Two-electron density-matrix bounds for triplet BNS, (8e, 7o)

The model geometry, chosen for the triplet, is linear, with these bond lengths in Å: B–N 1.27; N–S 1.59. H is the Coulomb Hamiltonian of 8 electrons in the 7 natural orbitals of a ³B₁ CASSCF/cc-pVDZ solution, with 10 inner orbitals (8 a₁, 1 b₁, 1 b₂) kept full. This finite model is defined by its integrals in double precision, and its lower bounds say nothing about the continuum.

Orbitals (C2v labels; main atomic weights):
1 (b₂): S 3pπ
2 (b₁): π(B–N, N–S); N 2p 65%, B 2p 18%
3 (b₂): π(B–N); N 2p 64%, B 2p 33%
4 (a₁): σ on B; B 2s 57%, B 2p 42%
5 (b₁): π on S; S 3p 81%, B 2p 14%
6 (b₂): π*(B–N); B 2p 65%, N 2p 30%
7 (b₁): π*(B–N); B 2p 65%, N 2p 29%

The determinant Φ with occupations |2221100⟩ and unpaired spins up lies at −476.5587 hartree. E is H's lowest triplet eigenvalue, in millihartree (mEh) from there, and −E will be called the correlation energy. How closely does each positivity condition bound E, and what does it forbid?

Energy bounds are rounded outwards (lower ones down, upper ones up). The gaps and percentages that follow come from the printed numbers, and are rounded down where marked ≥.

⟨H⟩ is linear in the one- and two-electron density matrices (the moments), so its minimum under conditions that every state obeys is a lower bound, here certified in interval arithmetic. The minimizing moments are called the optimum. With annihilators a, occupations n = a†a and their total N, ⟨B†B⟩ ≥ 0 for any linear combination B of monomials aa (D), a†a† (Q) or a†a (G). For aaa (T1) or a†aa (T2), the three-electron terms cancel in ⟨B†B + BB†⟩ ≥ 0. With S_z = S = 1, the sum rules are ⟨X(N↑ − 5)⟩ = ⟨X(N↓ − 3)⟩ = ⟨XS₊⟩ = 0 for X = 1 or a†a. They fix 10 ↑↑, 15 ↑↓ and 3 ↓↓ electron pairs, and 1, 8 and 6 hole pairs. The 585 distinct moments fill blocks of these sizes.
operators | A₁ | A₂ | B₁ | B₂
D, Q, ΔS_z = 0 | 19 | 18 | 6 | 6
D, Q, ΔS_z = ±1 | 6 | 9 | 3 | 3
G, ΔS_z = 0 | 38 | 36 | 12 | 12
G, ΔS_z = ±1 | 19 | 18 | 6 | 6
T1, ΔS_z = ±1/2 | 24 | 27 | 48 | 48
T1, ΔS_z = ±3/2 | 6 | 9 | 10 | 10
T2, ΔS_z = ±1/2 | 79 | 81 | 165 | 165
T2, ΔS_z = ±3/2 | 24 | 27 | 48 | 48

H couples Φ by V = 136 mEh to a function with occupations |2201120⟩ that lies Δ = 835 above it, so those two alone reach about Δ/2 − √(V² + Δ²/4) = −22. Full CI (147 ³B₁ functions) gives a state Ψ with the leading weights |2221100⟩ 0.931, |2201120⟩ 0.016, |2111111⟩ 0.015, |2211110⟩ 0.0096, |2121101⟩ 0.0082, |2021102⟩ 0.0081 and occupations 1.996, 1.951, 1.936, 1.000, 0.999, 0.068, 0.050. Another triplet lies only about 2.6 mEh higher, so an optimum may resemble a mixture of states more than Ψ. Ψ proves E ≤ −67.776 and is numerically exact, so a lower bound's gap to that is its own slack. Among cheaper upper bounds, CISD (62 functions) gives −65.0, CISDT (123 functions) gives −66.54 and CISDTQ (146 functions) gives −67.776, with excitations counted by orbital occupations.

In the ladder, Pauli caps each spin orbital at one electron. An eigenvalue is the least value of a condition's mean square over B with coefficients of norm 1, and the last column has those below −10⁻⁵ of the next two conditions, at each optimum.
conditions | E ≥ | gap | gap over −E | seconds | eigenvalues
D | −2356 | 2288.224 | 3376% | 0.2 | Q −2.6, G −11
D+Pauli | −2158 | 2090.224 | 3084% | 0.3 | Q −1.0, G −4.7
DQ | −351 | 283.224 | 418% | 0.2 | G −0.93, T1 −0.31
DG | −82.88 | 15.104 | 22% | 0.3 | Q −0.060, T1 −0.061
DQG | −74.13 | 6.354 | 9.4% | 0.3 | T1 −0.013, T2 −0.015
DQG+T1 | −70.72 | 2.944 | 4.3% | 0.5 | T2 −0.0024
DQG+T2 | −68.290 | 0.514 | 0.76% | 3.5 | T1 −0.00009
DQG+T1+T2 | −68.289 | 0.513 | 0.76% | 3.5 | –

D alone lets orbital 3 [π(B–N)] hold 3.38 electrons, and Pauli closes 8.7% of the D gap.

The D+Pauli optimum violates Q, for example on orbitals 1 [S 3pπ] and 3 [π(B–N)]. For B = a†₁↑a†₃↑, B†B = (1−n₁↑)(1−n₃↑) = 1 − n₁↑ − n₃↑ + n₁↑n₃↑ has the rounded mean 0.000 in Ψ, but −0.968 in that optimum. In all, Q closes 86% of the D+Pauli gap. Imposing this inequality alone gains next to nothing. All of Q on these 2 orbitals gives E ≥ −1953, or 11% of the gain from Q.

The DQ optimum violates G, for example on orbitals 3 [π(B–N)], 4 [σ on B] and 6 [π*(B–N)]. Take B₁ = a†₆↑a₄↓ and B₂ = a†₃↑a₄↓.
rounded mean of | Ψ | DQ
B₁†B₁ = n₄↓(1−n₆↑) = n₄↓ − n₄↓n₆↑ | 0.002 | 0.202
B₂†B₂ = (1−n₃↑)n₄↓ = n₄↓ − n₃↑n₄↓ | 0.000 | −0.035
B₁†B₂ = −n₄↓a†₃↑a₆↑ | 0.000 | −0.218
The last column's −0.035 for B₂ is already impossible, and the cross term makes it worse. For B = B₁ + B₂, ⟨B†B⟩ = 0.202 − 0.035 − 2×0.218 = −0.269, against 0.002 in Ψ. In all, G closes 98% of the DQ gap. Imposing this 2×2 block alone gives E ≥ −347, or 1.4% of the gain from G. All of G on these 3 orbitals gives E ≥ −325, or 9.4% of that gain.

The DG optimum violates Q, for example on orbitals 1 [S 3pπ], 2 [π(B–N, N–S)], 3 [π(B–N)] and 5 [π on S]. Take B₁ = a†₂↓a†₃↓ and B₂ = a†₁↓a†₅↓.
rounded mean of | Ψ | DG
B₁†B₁ = (1−n₂↓)(1−n₃↓) = 1 − n₂↓ − n₃↓ + n₂↓n₃↓ | 0.003 | 0.011
B₂†B₂ = (1−n₁↓)(1−n₅↓) = 1 − n₁↓ − n₅↓ + n₁↓n₅↓ | 0.001 | 0.009
B₁†B₂ = a₃↓a₂↓a†₁↓a†₅↓ = a†₁↓a†₅↓a₃↓a₂↓ | 0.000 | 0.048
In the last column the cross term's size exceeds the Cauchy–Schwarz limit √(0.011×0.009) = 0.010. For B = B₁ − B₂, ⟨B†B⟩ = 0.011 + 0.009 − 2×0.048 = −0.076, against 0.004 in Ψ. In all, Q closes 58% of the DG gap. Imposing this 2×2 block alone gives E ≥ −81.70, or 13% of the gain from Q. All of Q on these 4 orbitals gives E ≥ −79.65, or 37% of that gain.

The DQG optimum violates T1, for example on orbitals 2 [π(B–N, N–S)], 5 [π on S] and 7 [π*(B–N)]. For B = a₇↓a₅↓a₂↓ (braces are anticommutators), {B†, B} = n₂↓n₅↓n₇↓ + (1−n₂↓)(1−n₅↓)(1−n₇↓) = 1 − n₂↓ − n₅↓ − n₇↓ + n₂↓n₅↓ + n₂↓n₇↓ + n₅↓n₇↓ has the mean 0.003 in Ψ, but −0.011 in that optimum. In all, T1 closes 54% of the DQG gap. Imposing this inequality alone gives E ≥ −73.91, or 6.5% of the gain from T1. All of T1 on these 3 orbitals gives E ≥ −73.77, or 11% of that gain.

The DQG optimum violates T2, for example on orbitals 1 [S 3pπ], 2 [π(B–N, N–S)] and 7 [π*(B–N)]. For B = a†₁↓a₇↓a₂↓, {B†, B} = (1−n₁↓)n₂↓n₇↓ + n₁↓(1−n₂↓)(1−n₇↓) = n₁↓ − n₁↓n₂↓ − n₁↓n₇↓ + n₂↓n₇↓ has the mean 0.008 in Ψ, but −0.008 in that optimum. In all, T2 closes 92% of the DQG gap. Imposing this inequality alone gives E ≥ −74.02, or 1.9% of the gain from T2. All of T2 on these 3 orbitals gives E ≥ −73.97, or 2.7% of that gain.

The DQG+T1 optimum violates T2, for example on orbitals 1 [S 3pπ], 3 [π(B–N)] and 4 [σ on B]. Take B₁ = a†₁↑a₄↓a₄↑ and B₂ = a†₃↑a₄↓a₄↑.
rounded mean of | Ψ | DQG+T1
{B₁†, B₁} = (1−n₁↑)n₄↑n₄↓ + n₁↑(1−n₄↑)(1−n₄↓) = n₁↑ − n₁↑n₄↑ − n₁↑n₄↓ + n₄↑n₄↓ | 0.00000 | 0.00011
{B₂†, B₂} = (1−n₃↑)n₄↑n₄↓ + n₃↑(1−n₄↑)(1−n₄↓) | 0.00000 | −0.00004
{B₁†, B₂} = −[n₄↑n₄↓ − (1−n₄↑)(1−n₄↓)]a†₃↑a₁↑ = (1 − n₄↑ − n₄↓)a†₃↑a₁↑ | 0.00000 | 0.00017
The last column's −0.00004 for B₂ is already impossible, and the cross term makes it worse. For B = B₁ − B₂, ⟨B†B + BB†⟩ = 0.00011 − 0.00004 − 2×0.00017 = −0.00027, against 0.00000 in Ψ. In all, T2 closes 83% of the DQG+T1 gap. Imposing this 2×2 block alone gains next to nothing. All of T2 on these 3 orbitals gains next to nothing.

The optima's moments, here and above, are uncertified. In this selection, n with no arrow counts both spins, and S is an orbital's spin.
rounded mean of | Ψ | DQG+T1+T2 | DQG+T1 | DQG | DQ
n₁ | 1.996 | 1.984 | 1.841 | 1.743 | 1.498
n₂ | 1.951 | 1.950 | 1.949 | 1.947 | 1.665
n₃ | 1.936 | 1.930 | 1.868 | 1.820 | 1.532
n₄ | 1.000 | 1.000 | 1.002 | 1.010 | 1.100
n₅ | 0.999 | 1.015 | 1.210 | 1.342 | 1.345
n₆ | 0.068 | 0.069 | 0.071 | 0.074 | 0.436
n₇ | 0.050 | 0.052 | 0.059 | 0.066 | 0.422
a†₆↑a†₆↓a₃↓a₃↑ | −0.127 | −0.126 | −0.124 | −0.127 | −0.248
a†₇↑a†₇↓a₂↓a₂↑ | −0.091 | −0.092 | −0.096 | −0.102 | −0.204
a†₇↑a†₇↓a₃↓a₃↑ | −0.015 | −0.014 | −0.012 | −0.015 | −0.001
S₄·S₅ | 0.244 | 0.240 | 0.190 | 0.153 | −0.034
S₃·S₆ | −0.010 | −0.010 | −0.010 | −0.007 | 0.041

So −68.289 ≤ E ≤ −67.776. CISD provably holds at least 65.0/74.13 ≥ 87.6% of the correlation energy by DQG, and 65.0/68.289 ≥ 95.1% by DQG+T1+T2.